Size consistency of a 2-RDM bound: one N–N π bond and one lone pair of cis-diazene with its H1–N2–N3–H4 dihedral at 70°, far from a copy

A. cis-diazene (H₂N₂, SMILES [H]/N=N\[H], with its heavy atoms numbered from the left), turned about its N2–N3 bond so that the dihedral H1–N2–N3–H4 is 70° (from 0°). Bond lengths in Å: N2–N3 1.21. We keep 4 electrons in 3 atom-centred combinations of RHF/def2-SVP orbitals, and freeze the other 12. They are 1 = sp(N2), 2 = p(N2), 3 = p(N3).

B is a copy of A, with orbitals 4, 5 and 6.

H = Σ h_pq E_pq + ½ Σ (pq|rs)(E_pq E_rs − δ_qr E_ps), where E_pq = a_p†a_q + b_p†b_q, and a and b annihilate up and down electrons. Our bounds are for this finite model, defined by these rounded integrals, with h_pq = h_qp, (pq|rs) = (qp|rs) = (rs|pq) and all others zero. All energies are in millihartree.
h11 = −2226, h22 = −2100, h33 = −1574, h44 = −2226, h55 = −2100, h66 = −1574, h12 = −19, h13 = −22, h23 = −137, h45 = −19, h46 = −22, h56 = −137
(11|11) = 768, (11|22) = 637, (11|33) = 341, (22|22) = 730, (22|33) = 381, (33|33) = 730, (44|44) = 768, (44|55) = 637, (44|66) = 341, (55|55) = 730, (55|66) = 381, (66|66) = 730
(12|12) = 67, (13|13) = 2, (23|23) = 7, (45|45) = 67, (46|46) = 2, (56|56) = 7
(11|12) = −3, (11|13) = 1, (11|23) = −19, (22|12) = 10, (22|13) = −2, (22|23) = −14, (33|12) = −6, (33|13) = 1, (33|23) = −14, (44|45) = −3, (44|46) = 1, (44|56) = −19, (55|45) = 10, (55|46) = −2, (55|56) = −14, (66|45) = −6, (66|46) = 1, (66|56) = −14
(12|13) = −7, (45|46) = −7

A and B are so far apart that they don't interact, but we treat them as one system, with one electron added, so N = 9. Does the error of a lower bound add over the two, and how cheaply can we bound the energy E of the lowest doublet to within 0.7, using no density matrix that covers a whole molecule? The variational 2-RDM (two-electron reduced density matrix) lower bound, or bootstrap, is a semidefinite program. Its unknowns are the one- and two-body moments (expectation values), and it minimizes ⟨H⟩ under conditions that the true state meets. The moments that it finds, the minimizer, need not be those of any state. They can be taken real, and averaged over spin rotations, the changes of orbitals' signs that leave H unchanged and a common phase of A's orbitals. For an open shell, averaging over rotations makes the program smaller but the bound weaker. We start with the sum rules ⟨N⟩ = 9, ⟨E_pq N⟩ = 9⟨E_pq⟩ and ⟨S²⟩ = ¾, and with ⟨O†O⟩ ≥ 0 for every O that removes two electrons (the P condition), adds two (Q) or moves one (G). At each step we try further conditions, going on to larger ones, up to a limit, if none gains much. We shortlist them by their results, and from that list keep the cheapest that meets the target, or else the cheapest that gains at least half as much as the best.

For orbital 1, say, n1 = E11, m1 = 2 − n1, q1 = n1 − 1, S1 is its spin, and z1 and s1 project on zero and single occupation. A configuration lists the number of electrons in each orbital. The upper bound comes from a trial state, here an equal mixture of the two degenerate lowest doublet eigenvectors, at −10388.97. Its main configurations, with their weights rounded down, are 212211 17.8%, 211212 17.8%, 221211 17.8%, 211221 17.8%, 212202 3.6%, 202212 3.6%. Numbers are computed in floating point unless they are called proved. Proved bounds are rounded outwards. Unproved energies and gains can be off by 1 in their last digit, as we round them so that they add up. Working uses the printed numbers, an expectation value given without working uses the unrounded moments, and a 0 may be a small number rounded.

The best way to share the electrons is A with 4 electrons and spin 0, at −5313.47, and B with 5 electrons and spin ½, at −5075.50, or the reverse. On each alone, P, Q and G leave gaps of 0.00 and 0.00, which add up to 0.00. H has no terms that link A and B, so equally good minimizers can differ in the moments that do, and a difference or violation there may cost no energy.

Step 1. P, Q and G give −10445.73, which leaves a gap of 56.76. We show a few of the moments, rounded, in units of 10⁻³. We mostly pick ones that differ a lot from the trial state's, or that a test below depends on.
moment | meaning | trial state | minimizer
m1q2 | holes in sp(N2) of A times excess electrons in p(N2) of A | 1 | 59
m1q3 | holes in sp(N2) of A times excess electrons in p(N3) of A | 1 | 59
m4q5 | holes in sp(N2) of B times excess electrons in p(N2) of B | 1 | 59
m4q6 | holes in sp(N2) of B times excess electrons in p(N3) of B | 1 | 59
S2·S5 | spin correlation of p(N2) of A and p(N2) of B | 0 | −39
S3·S6 | spin correlation of p(N3) of A and p(N3) of B | 0 | −37
E21 | an electron from sp(N2) of A to p(N2) of A | 4 | 38
Against the trial state, the minimizer changes the terms of H that move no electrons by −108.2. Among the others, it saves most on moving an electron from sp(N2) of A to p(N2) of A (−1.5), then an electron from sp(N2) of B to p(N2) of B (−1.5), then an electron from sp(N2) of A to p(N3) of A (−1.3).

From the trial state to the minimizer, A's mean number of electrons goes 4.5000 → 4.5000, its variance 0.2500 → 0.0267 and its squared spin 0.3750 → 0.5425. A's energy changes by −28.38, and B's by −28.38.

At each step we separately build a bound on each molecule's own energy, and may reserve a numbered test for one of them, even if other kinds of test promise more. To find the other numbered tests, we scan thousands of simple inequalities at the minimizer, and pick a few that it breaks, favouring short ones with a large estimated gain.

(1) X = q5 + q6 − m4, the electrons in molecule B less 4, takes integer values, so X² ≥ X.
⟨X⟩ = ⟨q5 + q6 − m4⟩ = 276 + 283 − 59 = 500
⟨X²⟩ = ⟨2 + m4 + 2 z4 − s5 − s6 − 2 m4q5 − 2 m4q6 + 2 q5q6⟩ = 2000 + 59 + 2(2) − 640 − 638 − 2(59) − 2(59) + 2(−137) = 275
⟨½X(X − 1)⟩ = ½(275) − ½(500) = −112.5, which is impossible. The trial state gives 0.

(2) Let F be the part of H on molecule A.
Diagonalizing it for each number of electrons and spin that can occur there, and rounding down to eighths, shows that F is at least: (0, 0) 0, (1, ½) −2232.125, (2, 0) −3753.125, (2, 1) −3818.5, (3, ½) −4824.875, (3, 3/2) −4617, (4, 0) −5313.5, (4, 1) −5113.625, (5, ½) −5075.625, (6, 0) −4288.
With X = n1 + n2 + n3 − 5, it follows that F ≥ L = −5075.625 + 238 X. This is a subsystem constraint.
As plain numbers, the minimizer has ⟨F⟩ = −5222.86 and ⟨X⟩ = −0.5, so ⟨F − L⟩ = −5222.86 + 5075.625 − 238(−0.5) = −28.235, which is impossible. The trial state gives 0.14.

Erdahl's T1 condition is ⟨O†O + OO†⟩ ≥ 0 for any sum O of products of three annihilators. The three-body terms cancel. T2 is like T1, but for products of a creator followed by two annihilators. T2′ extends T2 by letting each of its two squares add its own single annihilators, on any of the same orbitals, to O. Braces limit O to some orbitals. Three sets in braces give the orbitals for each of O's three factors. Doublet or quartet limits O to that spin. We can ask that a few orbitals have a positive reduced density matrix, with only the electron numbers and spins that the other orbitals can complete. Its higher moments are new unknowns, shared with any other condition on those orbitals.
A condition's cost is its number of Lagrange multipliers: one for an equation or inequality, and r(r + 1)/2 for each spin block with r rows, which makes 2034 for P, Q and G. Its least eigenvalue is that of its matrix at the current minimizer, in the moments' units, with a row for each distinct product of operators. Its gain is the rise in the bound when we add it and solve again. A density matrix has a row for each allowed state. Higher moments are chosen to make the least eigenvalue as large as possible, even where kept conditions share them.
We usually include T1 or T2 on one whole molecule, drawn at random. To search for good orbitals for another condition, we estimate the gains of many choices, solve with up to three of the most promising, and list the best. Other candidates may just take the orbitals of a numbered test. In all we solve with 14 conditions, and list 9.
condition | cost | least eigenvalue | gain
(1) alone | 1 | – | 51.70
(2) alone | 1 | – | 27.77
(1) for every choice of orbitals | 20 | – | 51.70
T1 on {1,2,3} | 37 | −55 | 19.50
T2 on {1,4}†{3}{2,5} | 46 | −3.4 | 0.00
quartet T2 on {1,4}†{2,5,6}{3,5,6} | 78 | −3.4 | 0.00
density matrices of {1,5,6} and {2,3,4} | 140 | −6.9 | 16.29
T2′ on {1,2,3}†{2}{1,2,3} | 252 | −0.84 | 0.14
T2 on {1,2,3} | 423 | −1.4 | 0.02
We keep (1) alone, and the gap falls to 5.06.

Step 2. The unit is now 10⁻⁴.
moment | meaning | trial state | minimizer
s2 | p(N2) of A singly occupied | 6076 | 6249
s3 | p(N3) of A singly occupied | 6063 | 6228
S2·S5 | spin correlation of p(N2) of A and p(N2) of B | 0 | −90
S3·S5 | spin correlation of p(N3) of A and p(N2) of B | 0 | −81
E32² | a pair from p(N2) of A to p(N3) of A | 1423 | 1253

A's mean number of electrons goes 4.5000 → 4.5000, its variance 0.2500 → 0.2500 and its squared spin 0.3750 → 0.4078. A's energy changes by −2.53, and B's by −2.53.

(3) Let F be the part of H on molecule A.
Diagonalizing it for each number of electrons and spin that can occur there shows that F is at least: (0, 0) 0, (1, ½) −2232.125, (2, 0) −3753.125, (2, 1) −3818.5, (3, ½) −4824.875, (3, 3/2) −4617, (4, 0) −5313.5, (4, 1) −5113.625, (5, ½) −5075.625, (6, 0) −4288.
With X = n1 + n2 + n3 − 5 and T = S1 + S2 + S3, it follows that F ≥ L = −5150.625 + 405 X + 242 X² + 100 T².
As plain numbers, the minimizer has ⟨F⟩ = −5197.02, ⟨X⟩ = −0.5, ⟨X²⟩ = 0.5 and ⟨T²⟩ = 0.4078, so ⟨F − L⟩ = −5197.02 + 5150.625 − 405(−0.5) − 242(0.5) − 100(0.4078) = −5.675, which is impossible. The trial state gives 0.14.

We solve with 15 conditions, and list 8.
condition | cost | least eigenvalue | gain
(3) alone | 1 | – | 2.46
(1) for every choice of orbitals | 20 | – | 0.00
T1 on {1,2,3} | 37 | −78 | 2.37
quartet T2 on {4,5,6} | 45 | −0.37 | 0.00
quartet T2 on {1}†{1,3,5,6}{2,3,5,6} | 55 | −0.98 | 0.00
T2′ on {2,3} | 81 | −55 | 1.64
density matrices of {2,3,5} and {2,3,6} | 140 | −10 | 2.42
T2 on {4,5,6} | 423 | −55 | 1.77
The last addition has cut the gain of (1) for every choice of orbitals from 51.70 to 0.00. We keep (3) alone, and the gap falls to 2.60.

Step 3.
moment | meaning | trial state | minimizer
s5 | p(N2) of B singly occupied | 6076 | 6237
s6 | p(N3) of B singly occupied | 6063 | 6216
S2·S5 | spin correlation of p(N2) of A and p(N2) of B | 0 | −46
S3·S5 | spin correlation of p(N3) of A and p(N2) of B | 0 | −44
E32 | an electron from p(N2) of A to p(N3) of A | 7008 | 7030

A's mean number of electrons goes 4.5000 → 4.4946, its variance 0.2500 → 0.2500 and its squared spin 0.3750 → 0.3716. A's energy changes by −1.36, and B's by −1.24.

(4) Let F be the part of H on molecule B.
Diagonalizing it for each number of electrons and spin that can occur there shows that F is at least: (0, 0) 0, (1, ½) −2232.125, (2, 0) −3753.125, (2, 1) −3818.5, (3, ½) −4824.875, (3, 3/2) −4617, (4, 0) −5313.5, (4, 1) −5113.625, (5, ½) −5075.625, (6, 0) −4288.
With X = n4 + n5 + n6 − 5 and T = S4 + S5 + S6, it follows that F ≥ L = −5150.625 + 405 X + 242 X² + 100 T².
As plain numbers, the minimizer has ⟨F⟩ = −5195.73, ⟨X⟩ = −0.4946, ⟨X²⟩ = 0.4946 and ⟨T²⟩ = 0.4119, so ⟨F − L⟩ = −5195.73 + 5150.625 − 405(−0.4946) − 242(0.4946) − 100(0.4119) ≈ −5.68, which is impossible. The trial state gives 0.14.

We solve with 12 conditions, and list 8.
condition | cost | least eigenvalue | gain
(4) alone | 1 | – | 2.46
T1 on {1,2,3} | 37 | −0.69 | 0.00
T2 on {5,6} | 39 | −55 | 1.28
T2′ on {5,6} | 81 | −55 | 1.64
density matrices of {1,5,6} and {3,5,6} | 140 | −19 | 2.41
density matrices of {2,3,5} and {2,3,6} | 140 | −0.19 | 0.01
T1 on {1,4,5,6} | 220 | −78 | 2.37
quartet T2 on {1,2,3,4} | 300 | −1.3 | 0.00
We keep (4) alone, and the gap falls to 0.14.

In place of our additions, the density matrices of {1,2,3} and {4,5,6} would treat each molecule exactly, cost 140 and leave 0.00. Since H conserves A's number of electrons, we could also fix it with further sum rules, and take the least of the bounds for all possible numbers. For those nearest the trial state's, P, Q and G alone then give −9113.60 for 3, −10388.97 for 4, −10388.97 for 5 and −9113.60 for 6.

Our three additions cost 3, and meet the target. Leaving out each addition in turn would lose 56.62, 2.46 and 2.46. For comparison, P, Q and G would leave 18.42 with all of T1 at a cost of 2695, or 55.53 with all of T2′ at a cost of 30201.

For the member of the multiplet with Sz = S, which S₊ annihilates, instead of the average over rotations, P, Q and G alone would cost 5772 and leave an energy gap of 25.85.

For the conditions that we kept, the Lagrange multipliers write H as a constant plus terms with nonnegative expectation values (a sum-of-squares certificate, too long to print). Rounding them and the trial state, checking in exact arithmetic and rounding the result outwards proves −10389.12 ≤ E ≤ −10388.97.
Evaluating the certificate in the trial state shows where the remaining gap is, rounded so as to add up: 0.01 in G, 0.07 in (3) and 0.06 in (4). The other conditions have under 0.01 each.